Building Bazley's bound for ¹Σ⁺, ³Σ⁺ and ³Π in CH₃⁷⁺ (line, R = 1 bohr)

Two electrons move in the continuum around fixed nuclei: C, H(1), H(2) and H(3) lie on a line in that order, with spacing R, where R = 1. In atomic units Ĥ = h₁ + h₂ + 1/r₁₂, with h = −∇²/2 − 6/r_C − 1/r_H(1) − 1/r_H(2) − 1/r_H(3). Energies omit the nuclear repulsion, 2·1/1 + 6/1 + 1/2 + 6/2 + 6/3 = 13.5. The point group is C∞v, of whose rotations about the z axis only multiples of 45° are used to sort the states. In each of the sectors ¹Σ⁺ (totally symmetric), ³Σ⁺ and ³Π (transforming like x), the levels are E₀ ≤ E₁ ≤ …, with each multiplet counted once. Which configurations carry the lower bound on E₀?

Bounds are rounded outwards (lower ones down, upper ones up). Gaps and percentages come from the printed numbers.

The states of h below −2.49 are counted by the eigenvalues above 1 of its Birman–Schwinger kernel. Expanding that in 1540 Sturmians, with a bound on the rest, shows that eigenvalue number 19 is at most 0.964, so there are only 18: 8×σ + 4×π + δ. Gaussian orbitals |i⟩ approximate those, and 6×σ + 3×π + δ more, marked °, allow for correlation. Bounds on their residuals prove h ≥ Σ eᵢ|i⟩⟨i| − 2.49(1 − P), where P projects on all 32. These are the main ones used below, with their radius about the centre of charge, their mean inverse distance from each kind of centre (which shows where they sit) and their e:

orbital | √⟨r²⟩ | ⟨1/r_C⟩ | ⟨1/r_H(1)⟩ | ⟨1/r_H(2)⟩ | ⟨1/r_H(3)⟩ | e
1σ | 0.722 | 6.00 | 1.00 | 0.50 | 0.33 | −19.844
2σ | 0.750 | 1.42 | 1.81 | 0.78 | 0.44 | −7.208
1π | 1.05 | 1.53 | 0.91 | 0.50 | 0.34 | −6.201
3σ | 1.40 | 1.55 | 0.67 | 0.41 | 0.29 | −5.842
4σ | 1.5 | 0.77 | 1.02 | 1.47 | 0.82 | −4.848
2π | 1.5 | 0.76 | 0.85 | 0.69 | 0.46 | −3.797
6σ | 2.0 | 0.67 | 0.69 | 0.75 | 0.94 | −3.292
3π | 2.1 | 0.73 | 0.55 | 0.38 | 0.28 | −3.131
7σ | 2.5 | 0.73 | 0.43 | 0.30 | 0.24 | −2.931
4π | 2.2 | 0.53 | 0.56 | 0.64 | 0.58 | −2.623
9σ° | 1.6 | 1.08 | 1.66 | 0.75 | 0.52 | −1.736
5π° | 1.8 | 1.16 | 0.67 | 0.42 | 0.31 | −1.553
10σ° | 1.5 | 1.11 | 1.64 | 0.64 | 0.44 | −1.372
11σ° | 1.9 | 1.28 | 0.93 | 0.43 | 0.29 | −1.008
13σ° | 0.85 | 4.21 | 1.33 | 0.65 | 0.37 | 6.388
7π° | 0.86 | 4.11 | 0.99 | 0.50 | 0.33 | 7.960
14σ° | 0.87 | 9.30 | 0.96 | 0.49 | 0.33 | 13.372

Without repulsion a configuration has its bare energy, the sum of its e. A state with an electron outside P is only known to lie above −19.844 − 2.49 = −22.334, a ceiling on every bound from these orbitals. Bazley's projection restores part of the repulsion: by Cauchy–Schwarz, 1/r₁₂ is at least the operator that is (Q r₁₂ Q)⁻¹ on a set Q of configurations and 0 elsewhere, so that replacement lowers every level. A bound is set either by an eigenvalue of the matrix inside Q or by something left outside. Q starts from the lowest configuration. Each later step adds the lowest one outside if that holds the bound down, and otherwise the one that gains most at that step. The first few give a certificate: with their bare energies D on a diagonal and a rounded matrix M ≥ Q r₁₂ Q, completing squares in D + M⁻¹ − x leaves as many negative ones as there are eigenvalues below x. That is done with the exact M⁻¹ and shown rounded, without terms under 0.0005, and rounding M and x can leave it a little below the table's row for the same configurations. The conclusions use each table's last row, and not these short certificates.

¹Σ⁺ has 14·15/2 (σ⊗σ) + 7·8/2 (π⊗π) + 2·3/2 (δ⊗δ) = 136 configurations. From above, 128 correlated Gaussians give −36.0821, which leaves 3.6059 to recover from bare (1σ)².

added to Q | its bare energy | bound set by | E₀ ≥ | recovered
(1σ)² | −19.844 − 19.844 = −39.688 | Q's matrix | −36.946 | 76.0%
1σ 14σ° | −19.844 + 13.372 = −6.472 | Q's matrix | −36.882 | 77.8%
1σ 3σ | −19.844 − 5.842 = −25.686 | Q's matrix | −36.811 | 79.8%
1σ 11σ° | −19.844 − 1.008 = −20.852 | Q's matrix | −36.774 | 80.8%
1σ 7σ | −19.844 − 2.931 = −22.775 | Q's matrix | −36.723 | 82.2%
1σ 2σ | −19.844 − 7.208 = −27.052 | Q's matrix | −36.695 | 83.0%
1σ 10σ° | −19.844 − 1.372 = −21.216 | Q's matrix | −36.664 | 83.9%
all 136 |  | Q's matrix | −36.353 | 92.5%

For the first three, with x = −36.823:

rows of M | rows of M⁻¹, to four decimals | diagonal of D + M⁻¹ − x
0.366  −0.062  −0.084 | 2.8802  0.4726  0.2961 | 0.0152
−0.062  0.423  −0.072 | 0.4726  2.4731  0.2336 | 32.8241
−0.084  −0.072  0.932 | 0.2961  0.2336  1.1177 | 12.2547

The quadratic form is about 32.824(v₂ + 0.014v₁ + 0.007v₃)² + 12.253(v₃ + 0.024v₁)² + 0.0015v₁². Outside Q nothing is below 1σ 2σ at −27.052, so E₀ ≥ −36.823, against the table's −36.811.

³Σ⁺ has 14·13/2 (σ⊗σ) + 7·6/2 (π⊗π) + 2·1/2 (δ⊗δ) = 113 configurations. From above, 256 correlated Gaussians give −25.8970, which leaves 1.1550 to recover from bare 1σ 2σ.

added to Q | its bare energy | bound set by | E₀ ≥ | recovered
1σ 2σ | −19.844 − 7.208 = −27.052 | Q's matrix | −26.038 | 87.8%
1σ 4σ | −19.844 − 4.848 = −24.692 | Q's matrix | −26.007 | 90.5%
1σ 6σ | −19.844 − 3.292 = −23.136 | Q's matrix | −25.990 | 91.9%
1σ 10σ° | −19.844 − 1.372 = −21.216 | Q's matrix | −25.971 | 93.6%
1σ 13σ° | −19.844 + 6.388 = −13.456 | Q's matrix | −25.964 | 94.2%
1σ 9σ° | −19.844 − 1.736 = −21.580 | Q's matrix | −25.957 | 94.8%
2σ 3σ | −7.208 − 5.842 = −13.050 | Q's matrix | −25.952 | 95.2%
all 113 |  | Q's matrix | −25.913 | 98.6%

For the first three, with x = −25.992:

rows of M | rows of M⁻¹, to four decimals | diagonal of D + M⁻¹ − x
0.988  −0.277  −0.160 | 1.0822  0.1866  0.1096 | 0.0222
−0.277  1.849  −0.413 | 0.1866  0.5958  0.1208 | 1.8958
−0.160  −0.413  2.284 | 0.1096  0.1208  0.4673 | 3.3233

The quadratic form is about 3.323(v₃ + 0.033v₁ + 0.036v₂)² + 1.891(v₂ + 0.097v₁)² + 0.0010v₁². Outside Q nothing is below 1σ 3σ at −25.686, so E₀ ≥ −25.992, against the table's −25.990.

³Π has 14·7 (σ⊗π) + 7·2 (π⊗δ) = 112 configurations. From above, 128 correlated Gaussians give −24.7282, which leaves 1.3168 to recover from bare 1σ 1π.

added to Q | its bare energy | bound set by | E₀ ≥ | recovered
1σ 1π | −19.844 − 6.201 = −26.045 | Q's matrix | −24.904 | 86.6%
1σ 3π | −19.844 − 3.131 = −22.975 | Q's matrix | −24.878 | 88.6%
1σ 5π° | −19.844 − 1.553 = −21.397 | Q's matrix | −24.847 | 91.0%
1σ 2π | −19.844 − 3.797 = −23.641 | Q's matrix | −24.830 | 92.3%
1σ 7π° | −19.844 + 7.960 = −11.884 | Q's matrix | −24.817 | 93.3%
1σ 4π | −19.844 − 2.623 = −22.467 | Q's matrix | −24.809 | 93.9%
1π 3σ | −6.201 − 5.842 = −12.043 | Q's matrix | −24.802 | 94.4%
all 112 |  | Q's matrix | −24.749 | 98.4%

For the first three, with x = −24.848:

rows of M | rows of M⁻¹, to four decimals | diagonal of D + M⁻¹ − x
0.877  −0.213  −0.149 | 1.2196  0.1935  0.1902 | 0.0226
−0.213  1.821  −0.487 | 0.1935  0.6340  0.2327 | 2.5070
−0.149  −0.487  1.451 | 0.1902  0.2327  0.7868 | 4.2378

The quadratic form is about 4.238(v₃ + 0.045v₁ + 0.055v₂)² + 2.494(v₂ + 0.073v₁)² + 0.0006v₁². Outside Q nothing is below 1σ 2π at −23.641, so E₀ ≥ −24.848, against the table's −24.847.

Taking out of the full Q every configuration with an orbital of one symmetry lowers the bounds by:

orbitals | ¹Σ⁺ | ³Σ⁺ | ³Π
σ | 3.335 (to bare (1σ)²) | 1.139 (to bare 1σ 2σ) | 1.296 (to bare 1σ 1π)
π | 0.108 | 0.011 | 1.296 (to bare 1σ 1π)
δ | 0.001 | under 0.001 | 0.013

The full bounds took 17 s. In the vector that attains each (uncertified), the slack comes from the projected repulsion and from replacing h by e. Those two parts reach from the unrounded bound up to that vector's own true energy, and so need not add up to the gap to the Gaussians' upper bound. That gap is also given relative to the ionization energy (the ion's ground energy, from a separate trial function, less this level's upper bound: −19.837 + 36.082 = 16.245 for ¹Σ⁺, −19.837 + 25.897 = 6.060 for ³Σ⁺, −19.837 + 24.728 = 4.891 for ³Π).

sector | leading weights | true − projected repulsion | ⟨h₁ + h₂⟩ − bare | gap
¹Σ⁺ | (1σ)² 0.995, 1σ 3σ 0.0016, 1σ 2σ 0.0011 | 3.5074 − 3.2410 = 0.2664 | 0.0200 | 0.2709 (1.7%)
³Σ⁺ | 1σ 2σ 0.977, 1σ 4σ 0.015, 1σ 3σ 0.0037 | 1.0853 − 1.0782 = 0.0071 | 0.0100 | 0.0160 (0.26%)
³Π | 1σ 1π 0.979, 1σ 2π 0.0086, 1σ 3π 0.0077 | 1.2386 − 1.2275 = 0.0111 | 0.0130 | 0.0208 (0.43%)